Gap of an XYZ ferromagnet at its factorizing field on the dice lattice

Spins ½ sit on the dice lattice (each hub site has 6 neighbours; each rim site has 3 neighbours). H sums a term h over the bonds: P + Q, where P projects on 3|↑↑⟩ − 4|↓↓⟩ and Q on the singlet. Bound the least nonzero level Δ in the limit of large tori.

All bounds are rounded outwards (lower ones down, upper ones up). The percentage width comes from the printed bounds.

In Pauli matrices, h = 1/2 − (49/100)XX′ − (1/100)YY′ − (7/100)(Z + Z′). The two uniform products of |↑⟩ ± (√3/2)|↓⟩ have zero energy, and overlap by 1/7 per site. This H also governs the second moments of a random circuit of Haar gates on sites of dimension 7.

Upper bounds. Call one ground state's spin 0 and the orthogonal spin 1. Then h gives 01 the energy 49/50 and 11 the energy 1/25, with amplitude −1/50 for 01 ↔ 10 and −2√3/25 for 01 ↔ 11. Waves of a few flips become orthogonal to both ground states on large tori. One flip spread evenly over all sites costs 4 × 24/25 = 96/25. The normalized uniform waves of one flip on hub sites, one flip on rim sites and two on bonds have the matrix [[147/25,−3√2/50,−6√2/25], [−3√2/50,147/50,−6/25], [−6√2/25,−6/25,69/10]], whose lowest level gives Δ ≤ 2.922. The best one-flip Bloch wave found gives Δ ≤ 2.938. Bloch waves of all configurations within 1 move of one flip (9 per cell, 0.02 s) give 2.922, and 99.6% of the best one's weight is on single flips. Allowing up to 4 moves gains nothing in the first 4 digits.

Lower bounds come from H² ≥ γH. In H², products of disjoint bonds are ≥ 0, and adjacent ones obey {h,h′} ≥ −c(h + h′), with c set by the worse parity sector of three spins:
on ↑↑↑, ↓↓↑, ↓↑↓, ↑↓↓: h + h′ = [[36,−24,0,−24], [−24,57,−25,0], [0,−25,50,−25], [−24,0,−25,57]]/50, {h,h′} = [[648,−1032,1200,−1032], [−1032,1600,−1425,1201], [1200,−1425,1250,−1425], [−1032,1201,−1425,1600]]/2500, c = 7/50
Also h² = h. So each bond is left with γ = 1 − 7 × 0.14, and Δ ≥ 0.02.

Knabe's argument squares the star of bonds at each site, which counts each adjacent pair once and each h² twice. The star of 6 at hub sites has gap ≥ 0.974 and the star of 3 at rim sites has gap (75 − √821)/50 ≥ 0.926. Then each bond is left with γ = 0.974 + 0.926 − 1, and Δ ≥ 9/10.
The squares of bonds have gap (50 − 7√2)/25 ≥ 1.604. Square each instead, correct the count of h², and pay c for the adjacent pairs left over. Then each bond is left with γ = 2 × 1.604 − 1 − 3 × 0.14, and Δ ≥ 1.788.

A semidefinite program instead splits H² − γH, sharing out its nearby products and each P and Q among clusters so that every cluster's operator is ≥ 0:
clusters added | shapes so far | unknown weights | Δ ≥ | seconds
three connected sites | 3 | 6 | 0.0199 | 0.02
a site with its neighbours and all their mutual bonds | 5 | 13 | 0.902 | 0.09
loops of 4 and 6 sites | 7 | 24 | 2.60 | 0.1
all connected sets of 4 | 13 | 66 | 2.68 | 0.2
all connected sets of 5 | 40 | 376 | 2.859 | 1
two loops with a common bond, up to 7 sites | 42 | 408 | 2.892 | 1
Without the products of disjoint bonds, the last row would give 0.936.

So 2.892 ≤ Δ ≤ 2.922, a width of 1.0% of the upper bound.